Local-energy lower bounds in the Pᵉ sector of charges −2, −1, +2 with masses 4, 1, 6

Particles 1, 2 and 3 have charges −2, −1, +2 and masses 4, 1, 6, and move in continuous space. With ħ = 1,
H = p₁²/8 + p₂²/2 + p₃²/12 − 4/r₁ − 2/r₂ + 2/r₁₂,
where r₁ and r₂ are measured from particle 3 and p₃ = −p₁ − p₂.
The Pᵉ sector has L = 1 and even parity. It has no s orbitals, so its continuum starts at E∞ = −4.8, the 2p energy of the pair (1, 3), whose reduced mass is 2.4. Bound the bottom E₁ of its spectrum from below without knowing any higher level, with gaps relative to |E∞|.

Bounds are rounded outwards (lower ones down, upper ones up). Gaps come from the printed numbers, as does the final percentage, which is rounded up.

Barta's inequality. Every function of the sector with L_z = 1 is A times a function of r₁, r₂, r₁₂, with wⱼ = xⱼ + iyⱼ and A = w₁z₂ − z₁w₂. Take φ = N exp(−S) with N = A, which needn't be normalizable. Writing ψ = φf gives ⟨H⟩ = ∫ |φ|² Σᵢ|∇ᵢf|²/(2mᵢ) + ⟨Hφ/φ⟩, so E₁ is at least the infimum of the local energy Hφ/φ = V + Σᵢ(ΔᵢS − |∇ᵢS|² + 2∇ᵢS·∇ᵢN/N)/(2mᵢ), as the kinetic energy annihilates N. The poles of the potential V cancel if S's slope in each distance is exactly that pair's reduced mass times its attraction, divided by 1 plus the order of N's zero where that pair meets, here 2.4 × 4/2, (6/7) × 2/2 and −0.8 × 2/2. That gives S₀ = 4.8r₁ + (6/7)r₂ − 0.8r₁₂ and, with θᵢ the angle at particle i,
Hφ/φ = −197/35 + 0.96 cos θ₁ + (24/35) cos θ₂ − (24/35) cos θ₃.
This is least on a straight line, since a stationary triangle would need all three cosines' coefficients to share a strict sign. With particle 1, 2 or 3 in the middle it is −1153/175, −6.04 or −577/175, so E₁ ≥ −1153/175. Dropping the repulsion and p₃² gives −8.5, which is worse. From above, 111 Hylleraas terms reach only −4.7999512, so the bound is E₁ ≤ E∞ ≤ −4.8000000.

Cubic corrections. Take S = S₀ + P/(ℓ² + r₁² + r₂²) with ℓ = 0.4, where the cubic P leaves those slopes unchanged wherever two particles meet. Hφ/φ is concave in P, so the best P solves a convex problem. Its terms were dropped one at a time, always the one least missed on a sample of triangles. The table admits them in the reverse order, and gives the best bound so far:
term added | E₁ ≥ | gap/|E∞|
r₂(r₁² − r₁₂²) | −1153/175 | 0.37
r₂² | −6.43 | 0.34
r₁³ | −5.755 | 0.20
[r₁r₂(r₁ + r₂ − r₁₂) + r₁₂(r₁² + r₂²)/2] | −5.437 | 0.13
r₂³ | −5.238 | 0.091
r₁(r₂² − r₁₂²) | −5.162 | 0.075
r₁₂³ | −4.8449 | 0.0094
r₁² | −4.80257 | 5.4e-4
r₁₂² | −4.80219 | 4.6e-4
r₁₂(r₁² − r₂²) | −4.80198 | 4.1e-4
With all the terms, ℓ = 1 gives −4.80325, ℓ = 3 gives −4.904 and ℓ = 8 gives −5.339.

Certificates. Clearing denominators turns Hφ/φ − E into a polynomial of degree 11, and its Bernstein coefficients are checked to be nonnegative on boxes of size and shape that cover all triangles, however large. With P's coefficients rounded, which can cost a little,
P = 0.18r₂² − 0.75r₁³ − 0.57r₂(r₁² − r₁₂²) proves E₁ ≥ −5.759;
P = 0.096r₂² − 0.69r₁³ − 0.24r₂³ − 0.37r₂(r₁² − r₁₂²) + 0.13[r₁r₂(r₁ + r₂ − r₁₂) + r₁₂(r₁² + r₂²)/2] proves E₁ ≥ −5.257;
P = 0.0601r₂² − 1.089r₁³ − 0.5422r₂³ − 0.2922r₁₂³ − 0.3945r₁(r₂² − r₁₂²) − 0.7319r₂(r₁² − r₁₂²) + 0.6453[r₁r₂(r₁ + r₂ − r₁₂) + r₁₂(r₁² + r₂²)/2] proves E₁ ≥ −4.8452. On a few triangles, the local energy of S₀ compares as follows with that for the last P, whose three parts use the unrounded slopes:
r₁, r₂, r₁₂ | Hφ/φ for S₀ | S's three slopes | V | terms linear in S | quadratic term | Hφ/φ
0.1, 0.2, 0.3 | −3.297 | 4.72, 1.04, −0.629 | −43.333 | 46.163 | −3.301 | −0.471
0.1, 0.5, 0.4 | −6.589 | 4.73, 0.508, −0.239 | −39.000 | 40.151 | −5.417 | −4.266
0.2, 0.1, 0.1 | −6.040 | 4.29, 0.904, −0.682 | −20.000 | 21.401 | −5.125 | −3.724
0.2, 0.3, 0.4 | −4.197 | 4.44, 0.948, −0.449 | −21.667 | 22.142 | −3.874 | −3.399
0.2, 1, 1 | −4.929 | 4.69, 0.332, −0.00709 | −20.00000 | 19.98367 | −4.67324 | −4.68957
0.4, 0.5, 0.1 | −6.589 | 4.17, 0.730, −0.626 | 6.0000 | −3.3515 | −4.8844 | −2.2359
0.5, 0.2, 0.4 | −5.401 | 3.72, 1.09, −0.436 | −13.000 | 16.130 | −3.920 | −0.790
0.6, 0.8, 1 | −4.504 | 3.96, 0.799, −0.127 | −7.167 | 6.694 | −3.488 | −3.961

What holds the cubic bound down at ℓ = 0.4. The dual optimum (uncertified) is a distribution over the triangles where Hφ/φ is least. Each row merges nearby triangles and shows the heaviest:
weight | r₁, r₂, r₁₂
93% | infinitely large, as ≈ 0 : 1.00 : 1.00 (flat)
6% | 0.48, 2.25, 2.38
1% | all others

Higher degrees. Take S = S₀ + P/(ℓ² + r₁² + r₂²)ⁿ, with P of degree 2n + 1 and ℓ from a coarse scan:
n | coefficients | ℓ | E₁ ≥ | gap/|E∞| | seconds
1 | 10 | 0.4 | −4.80198 | 4.1e-4 | 2
2 | 40 | 3 | −4.8000481 | 1.0e-5 | 8
At n = 2 the search stopped at its tolerance, 1e-5 of the energy.
So −4.8000481 ≤ E₁ ≤ −4.8000000. That doesn't decide whether particle 2 binds, but any binding is under 0.0011% of |E∞|.